Binary alloy on the fcc lattice, with V₁ and W

The infinite fcc lattice consists of the integer points (x, y, z) with x + y + z even, with metric R² = x² + y² + z². Each site has an occupation n = 0 or 1, and H = Σ V nᵢnⱼ + Σ W nᵢnⱼnₖ, counting each pair once, with couplings labelled by symmetry class. A solute atom has n = 1, and a host atom n = 0. W acts on every image of the equilateral triangle (0,0,0), (1,1,0), (1,0,1) (8 per site).

class | R² | example | pairs per site
1 | 2 | (0,0,0) to (1,1,0) | 6

Bound the least energy per site E₀ at each concentration θ from 0 to 1, for (V₁, W) = (3, 1), (4, −1) and (−5, 2).

With spatial averages θ = ⟨n⟩, P = ⟨nᵢnⱼ⟩ and T = ⟨nᵢnⱼnₖ⟩, the energy per site is E = 6V₁P₁ + 8WT. An inequality that holds in every state of a small cluster can be averaged over all the cluster's symmetry images. That makes it a linear constraint on these moments in any configuration, periodic or not. Below, a, b, c, … are the values on a cluster's sites, in order, and brackets give the classes of their pairs. Coexisting domains of two structures attain the chord between their points (θ, E). Kanamori's method proves a chord to be E₀ by writing E minus the chord as a sum of nonnegative terms.

For (3, 1), E = 18P₁ + 8T. A search of periodic cells suggests these structures, with moments (θ, P₁, T):
I: the pure host; (0, 0, 0); E = 0
II: solute atoms only at (0,0,0), with periods (2,0,0), (0,2,0), (0,0,2) (4-site cell, L1₂ order); (1/4, 0, 0); E = 0
III: solute atoms only where y ≡ 0 mod 2 (2-site cell, L1₀ order); (1/2, 1/6, 0); E = 3
IV: host atoms only at (0,0,0), with periods (2,0,0), (0,2,0), (0,0,2) (4-site cell, L1₂ order); (3/4, 1/2, 1/4); E = 11
V: the pure solute; (1, 1, 1); E = 26

Chord I–II is exact, as E = 18P₁ + 8T ≥ 0.
On the regular tetrahedron a (0,0,0), b (1,1,0), c (1,0,1), d (0,1,1) [all pairs in class 1], the integer N = a+b+c+d has ⟨N⟩ = 4θ and ⟨N²⟩ = 4θ + 12P₁, so (N−1)(N−2) ≥ 0 gives L₁ = 1 − 4θ + 6P₁ ≥ 0.
Chord II–III is exact, as E − (12θ − 3) = 3L₁ + 8T ≥ 0.
On the equilateral triangle a (0,0,0), b (1,1,0), c (1,0,1) [all pairs in class 1; abc in T], L₂ = ⟨(1−a)(1−b)(1−c)⟩ = 1 − 3θ + 3P₁ − T ≥ 0.
On the regular tetrahedron a (0,0,0), b (1,1,0), c (1,0,1), d (0,1,1), add these lines, whose means follow the arrows:
  a + b + c + d → 4θ
  −2(ab + ac + ad + bc + bd + cd) → −12P₁
  3(abc + abd + acd + bcd) → 12T
Over 2⁴ states the least sum is 0, so L₃ = θ − 3P₁ + 3T ≥ 0.
Chord III–IV is exact, as E − (32θ − 13) = 13L₂ + 7L₃ ≥ 0.
On the sites of L₂, ⟨a(1−b)(1−c) + b(1−a)(1−c) + c(1−a)(1−b)⟩ = 3θ − 6P₁ + 3T, so L₄ = θ − 2P₁ + T ≥ 0.
Chord IV–V is exact, as E − (60θ − 34) = 34L₂ + 42L₄ ≥ 0.

The formation energies E − 26θ are −13/2 (II), −10 (III) and −17/2 (IV). A linear program at fixed θ also bounds E₀, starting from the range that the one-site moment leaves each term alone (Fréchet's inequalities). The table gives its bound at the θ of II, III and IV as larger clusters are admitted, and the worst gap there, relative to the 5/2 by which III beats a random arrangement with the same θ, which has E = 11/2.

θ | 1/4 | 1/2 | 3/4 | gap
each term alone (Fréchet) | 0 | 0 | 11 | 120%
plus L on ≤ 3 sites | 0 | 3 | 11 | 0
plus L on ≤ 4 sites | 0 | 3 | 11 | 0

For (4, −1), E = 24P₁ − 8T. The candidates are:
I: θ = 0, E = 0
II: θ = 1/4, E = 0
III: θ = 1/2, E = 4
V: θ = 1, E = 16

On the sites of L₂, ⟨ab(1−c) + ac(1−b) + bc(1−a)⟩ = 3P₁ − 3T, so L₅ = P₁ − T ≥ 0.
Chord I–II is exact, as E = 8L₅ + 16P₁ ≥ 0.
On the sites of L₃, add:
  −4(a + b + c + d) → −16θ
  4(ab + ac + ad + bc + bd + cd) → 24P₁
  −3(abc + abd + acd + bcd) → −12T
Over 2⁴ states the least sum is −4, so L₆ = 1 − 4θ + 6P₁ − 3T ≥ 0.
Chord II–III is exact, as E − (16θ − 4) = (4/3)L₁ + (8/3)L₆ ≥ 0.
Chord III–V is exact, as E − (24θ − 8) = 8L₂ ≥ 0.
The formation energies E − 16θ are −4 (II) and −4 (III).

For (−5, 2), E = −30P₁ + 16T. The candidates are:
I: θ = 0, E = 0
IV: θ = 3/4, E = −11
V: θ = 1, E = −14

Chord I–IV is exact, as E + (44/3)θ = (2/3)L₃ + 14L₄ ≥ 0.
Chord IV–V is exact, as E − (−12θ − 2) = 2L₂ + 18L₄ ≥ 0.
At θ = 3/4 the linear program's bound, with Fréchet's inequalities always kept, drops from −11 to −29/2 without L₄. No other single L matters there.

The searches whose results were kept took 0.05 s, with candidate clusters and inequalities already listed.